Density-matrix bounds for triplet TeO as its bond stretches, (8e, 6o)

The bond length is set to r = 1.6, 1.85, 2.2, 2.7, 3.1, 3.7 and 4.6 Å. At each point H is the Coulomb Hamiltonian of 8 electrons in the 6 natural orbitals of a ³A₂ CASSCF/def2-SVP (core potential on Te) solution, with 12 inner orbitals (7 a₁, 1 a₂, 2 b₁, 2 b₂) kept full. This finite model is defined by its integrals in double precision, and its lower bounds say nothing about the continuum.

Orbitals at 1.85 Å (C2v labels; main atomic weights):
1 (a₁): σ; O 2p 66%, Te 5p 30%
2 (b₁), 3 (b₂): π; O 2p 58%, Te 5p 41%
4 (b₁), 5 (b₂): π*; Te 5p 58%, O 2p 41%
6 (a₁): σ*; Te 5p 56%, O 2p 25%

E(r) is H's lowest triplet eigenvalue, in millihartree (mEh) from −341.699 hartree. The correlation energy will mean its depth below Φ, the high-spin determinant of these orbitals with most weight in that state. How do the lower bounds hold up along this path, and what do they prove about its shape?

Energy bounds are rounded outwards (lower ones down, upper ones up). The gaps and percentages that follow come from the printed numbers.

⟨H⟩ is linear in the one- and two-electron density matrices (the moments), so its minimum under conditions that every state obeys is a lower bound, here certified in interval arithmetic. The minimizing moments are called the optimum. With annihilators a, occupations n = a†a and their total N, ⟨B†B⟩ ≥ 0 for any linear combination B of monomials aa (D), a†a† (Q) or a†a (G). For aaa (T1) or a†aa (T2), the three-electron terms cancel in ⟨B†B + BB†⟩ ≥ 0. With S_z = S = 1, the sum rules are ⟨X(N↑ − 5)⟩ = ⟨X(N↓ − 3)⟩ = ⟨XS₊⟩ = 0 for X = 1 or a†a.

Full CI gives the trial state Ψ (³A₂), which is numerically exact, so the gaps below are the lower bounds' own slack.
r | natural occupations | weight of Φ | correlation energy | E ≤
1.6 Å | 1.97 1.97 1.97 1.03 1.03 0.03 | 0.96 | 57.0 | −13.458
1.85 Å | 1.94 1.94 1.94 1.06 1.06 0.06 | 0.91 | 88.7 | −88.559
2.2 Å | 1.88 1.87 1.87 1.13 1.13 0.13 | 0.82 | 136 | −67.112
2.7 Å | 1.69 1.69 1.58 1.31 1.31 0.42 | 0.55 | 222 | −18.926
3.1 Å | 1.99 1.99 1.25 1.01 1.01 0.75 | 0.44 | 159 | −9.997
3.7 Å | 2.00 2.00 1.09 1.00 1.00 0.91 | 0.30 | 217 | −9.432
4.6 Å | 2.00 2.00 1.02 1.00 1.00 0.98 | 0.26 | 261 | −9.355
At 2.7 Å, 3.1 Å, 3.7 Å and 4.6 Å, Φ is a poor reference. It may lie well above the Hartree–Fock determinant, which would make the relative gaps there look smaller.

Lower bounds, with each gap as a share of the correlation energy:
r | DQ | DQG | DQG+T1 | DQG+T1+T2
1.6 Å | −164.4 (265%) | −14.828 (2.4%) | −14.519 (1.9%) | −13.564 (0.19%)
1.85 Å | −343 (287%) | −92.12 (4.0%) | −91.43 (3.2%) | −89.022 (0.52%)
2.2 Å | −476 (301%) | −74.39 (5.4%) | −72.52 (4.0%) | −68.317 (0.89%)
2.7 Å | −601 (262%) | −26.45 (3.4%) | −23.36 (2.0%) | −19.882 (0.43%)
3.1 Å | −670 (415%) | −12.68 (1.7%) | −11.770 (1.1%) | −10.542 (0.34%)
3.7 Å | −728 (331%) | −10.236 (0.37%) | −10.011 (0.27%) | −9.804 (0.17%)
4.6 Å | −782 (296%) | −9.872 (0.20%) | −9.664 (0.12%) | −9.604 (0.095%)
mean seconds | 0.04 | 0.09 | 0.2 | 0.8

Next is the DQG optimum, uncertified. An eigenvalue is the least value of a condition's mean square over B with coefficients of norm 1 (– if above −10⁻⁵). At 2.7 Å and 3.1 Å another triplet is so close that the optimum may resemble a mixture of states.
r | DQG gap | largest difference from Ψ's occupations | T1 eigenvalue | T2 eigenvalue | gap closed by T1
1.6 Å | 1.370 | 0.0025 | −0.00087 | −0.0019 | 23%
1.85 Å | 3.561 | 0.0080 | −0.0021 | −0.0059 | 19%
2.2 Å | 7.278 | 0.019 | −0.012 | −0.018 | 26%
2.7 Å | 7.524 | 0.077 | −0.043 | −0.067 | 41%
3.1 Å | 2.683 | 0.23 | −0.042 | −0.062 | 34%
3.7 Å | 0.804 | 0.091 | −0.013 | −0.014 | 28%
4.6 Å | 0.517 | 0.069 | −0.0095 | −0.0073 | 40%

At 1.85 Å, Ψ has the leading weights |222110⟩ 0.912, |211220⟩ 0.042, |112211⟩ 0.015 (digits are occupations of that point's natural orbitals, in order). The DQG optimum violates T1, for example on orbitals 1 [σ], 2, 3 [π], 4, 5 [π*] and 6 [σ*]. Take B₁ = a₃↓a₂↓a₁↓, B₂ = a₅↓a₄↓a₁↓ and B₃ = a₆↓a₅↓a₂↓ (braces are anticommutators).
rounded mean of | Ψ | DQG
{B₁†, B₁} = n₁↓n₂↓n₃↓ + (1−n₁↓)(1−n₂↓)(1−n₃↓) = 1 − n₁↓ − n₂↓ − n₃↓ + n₁↓n₂↓ + n₁↓n₃↓ + n₂↓n₃↓ | 0.9150 | 0.9087
{B₂†, B₂} = n₁↓n₄↓n₅↓ + (1−n₁↓)(1−n₄↓)(1−n₅↓) | 0.0537 | 0.0602
{B₃†, B₃} = n₂↓n₅↓n₆↓ + (1−n₂↓)(1−n₅↓)(1−n₆↓) | 0.0146 | 0.0151
{B₁†, B₂} = [n₁↓ + (1−n₁↓)]a†₂↓a†₃↓a₅↓a₄↓ = a†₂↓a†₃↓a₅↓a₄↓ | −0.2018 | −0.2102
{B₁†, B₃} = −[n₂↓ + (1−n₂↓)]a†₁↓a†₃↓a₆↓a₅↓ = −a†₁↓a†₃↓a₆↓a₅↓ | 0.0807 | 0.0893
{B₂†, B₃} = −[n₅↓ + (1−n₅↓)]a†₁↓a†₄↓a₆↓a₂↓ = −a†₁↓a†₄↓a₆↓a₂↓ | −0.0259 | −0.0302
For B = B₁ + 8B₂ + 10B₃, the last column gives ⟨B†B + BB†⟩ = 0.9087 + 64×0.0602 + 100×0.0151 − 16×0.2102 + 20×0.0893 − 160×0.0302 = −0.1377, against 0.0530 in Ψ. Alone, this 3×3 block gives E ≥ −92.09, closing 0.8% of the gap.

That optimum also violates T2, for example on orbitals 1 [σ], 2, 3 [π], 4, 5 [π*] and 6 [σ*]. Take B₁ = a†₂↓a₆↓a₅↓, B₂ = a†₄↓a₆↓a₃↓ and B₃ = a†₂↓a₃↓a₁↓.
rounded mean of | Ψ | DQG
{B₁†, B₁} = (1−n₂↓)n₅↓n₆↓ + n₂↓(1−n₅↓)(1−n₆↓) = n₂↓ − n₂↓n₅↓ − n₂↓n₆↓ + n₅↓n₆↓ | 0.9155 | 0.9091
{B₂†, B₂} = n₃↓(1−n₄↓)n₆↓ + (1−n₃↓)n₄↓(1−n₆↓) | 0.0543 | 0.0604
{B₃†, B₃} = n₁↓(1−n₂↓)n₃↓ + (1−n₁↓)n₂↓(1−n₃↓) | 0.0151 | 0.0153
{B₁†, B₂} = −[n₆↓ + (1−n₆↓)]a†₄↓a†₅↓a₃↓a₂↓ = −a†₄↓a†₅↓a₃↓a₂↓ | 0.2018 | 0.2102
{B₁†, B₃} = [(1−n₂↓) + n₂↓]a†₅↓a†₆↓a₃↓a₁↓ = a†₅↓a†₆↓a₃↓a₁↓ | −0.0807 | −0.0893
{B₂†, B₃} = −[n₃↓ + (1−n₃↓)]a†₂↓a†₆↓a₄↓a₁↓ = −a†₂↓a†₆↓a₄↓a₁↓ | −0.0259 | −0.0302
For B = B₁ − 8B₂ − 10B₃, the last column gives ⟨B†B + BB†⟩ = 0.9091 + 64×0.0604 + 100×0.0153 − 16×0.2102 + 20×0.0893 − 160×0.0302 = −0.1045, against 0.1419 in Ψ. Alone, this 3×3 block gains next to nothing.

At 2.7 Å, where the DQG gap is largest in mEh, Ψ has the leading weights |222110⟩ 0.553, |112220⟩ 0.166, |110222⟩ 0.070. The DQG optimum violates T2, for example on orbitals 1 [π], 3 [σ], 4 [π*] and 6 [σ*]. Take B₁ = a†₁↓a₃↓a₃↑ and B₂ = a†₄↓a₆↓a₃↑.
rounded mean of | Ψ | DQG
{B₁†, B₁} = (1−n₁↓)n₃↑n₃↓ + n₁↓(1−n₃↑)(1−n₃↓) = n₁↓ − n₁↓n₃↑ − n₁↓n₃↓ + n₃↑n₃↓ | 0.235 | 0.259
{B₂†, B₂} = n₃↑(1−n₄↓)n₆↓ + (1−n₃↑)n₄↓(1−n₆↓) | 0.015 | 0.036
{B₁†, B₂} = [n₃↑ + (1−n₃↑)]a†₃↓a†₄↓a₆↓a₁↓ = a†₃↓a†₄↓a₆↓a₁↓ | 0.048 | 0.109
In the last column the cross term's size exceeds the Cauchy–Schwarz limit √(0.259×0.036) = 0.097. For B = B₁ − 2B₂, ⟨B†B + BB†⟩ = 0.259 + 4×0.036 − 4×0.109 = −0.033, against 0.103 in Ψ. Alone, this 2×2 block gives E ≥ −26.43, closing 0.3% of the gap.

That optimum also violates T1, for example on orbitals 1, 2 [π], 3 [σ], 5 [π*] and 6 [σ*]. Take B₁ = a₆↓a₂↓a₁↓ and B₂ = a₅↓a₃↓a₁↓.
rounded mean of | Ψ | DQG
{B₁†, B₁} = n₁↓n₂↓n₆↓ + (1−n₁↓)(1−n₂↓)(1−n₆↓) = 1 − n₁↓ − n₂↓ − n₆↓ + n₁↓n₂↓ + n₁↓n₆↓ + n₂↓n₆↓ | 0.233 | 0.246
{B₂†, B₂} = n₁↓n₃↓n₅↓ + (1−n₁↓)(1−n₃↓)(1−n₅↓) | 0.013 | 0.040
{B₁†, B₂} = [n₁↓ + (1−n₁↓)]a†₂↓a†₆↓a₅↓a₃↓ = a†₂↓a†₆↓a₅↓a₃↓ | 0.048 | 0.109
In the last column the cross term's size exceeds the Cauchy–Schwarz limit √(0.246×0.040) = 0.099. For B = B₁ − 2B₂, ⟨B†B + BB†⟩ = 0.246 + 4×0.040 − 4×0.109 = −0.030, against 0.093 in Ψ. Alone, this 2×2 block gains next to nothing.

At 4.6 Å, Ψ has the leading weights |221111⟩ 0.499, |222110⟩ 0.261, |220112⟩ 0.240. The DQG optimum violates T1, for example on orbitals 2, 4 [Te 5pπ]. For B = a₄↓a₄↑a₂↓, {B†, B} = n₂↓n₄↑n₄↓ + (1−n₂↓)(1−n₄↑)(1−n₄↓) = 1 − n₂↓ − n₄↑ − n₄↓ + n₂↓n₄↑ + n₂↓n₄↓ + n₄↑n₄↓ has the rounded mean 0.000 in Ψ, but −0.009 in that optimum. Alone, this inequality, the better of two tried, gives E ≥ −9.835, closing 7.2% of the gap.

One point's lower bound and another's upper bound enclose E(4.6 Å) − E(1.85 Å), which the trial energies put at 79.204.
conditions | at least | at most | width over that
DQG | −9.872 − (−88.559) = 78.687 | −9.355 − (−92.12) = 82.765 | 5.1%
DQG+T1 | −9.664 − (−88.559) = 78.895 | −9.355 − (−91.43) = 82.075 | 4.0%
DQG+T1+T2 | −9.604 − (−88.559) = 78.955 | −9.355 − (−89.022) = 79.667 | 0.90%
DQG proves that 1.85 Å is the lowest of these points in this orbital space, whereas DQ cannot rule out 1.6 Å, 2.2 Å, 2.7 Å, 3.1 Å, 3.7 Å or 4.6 Å.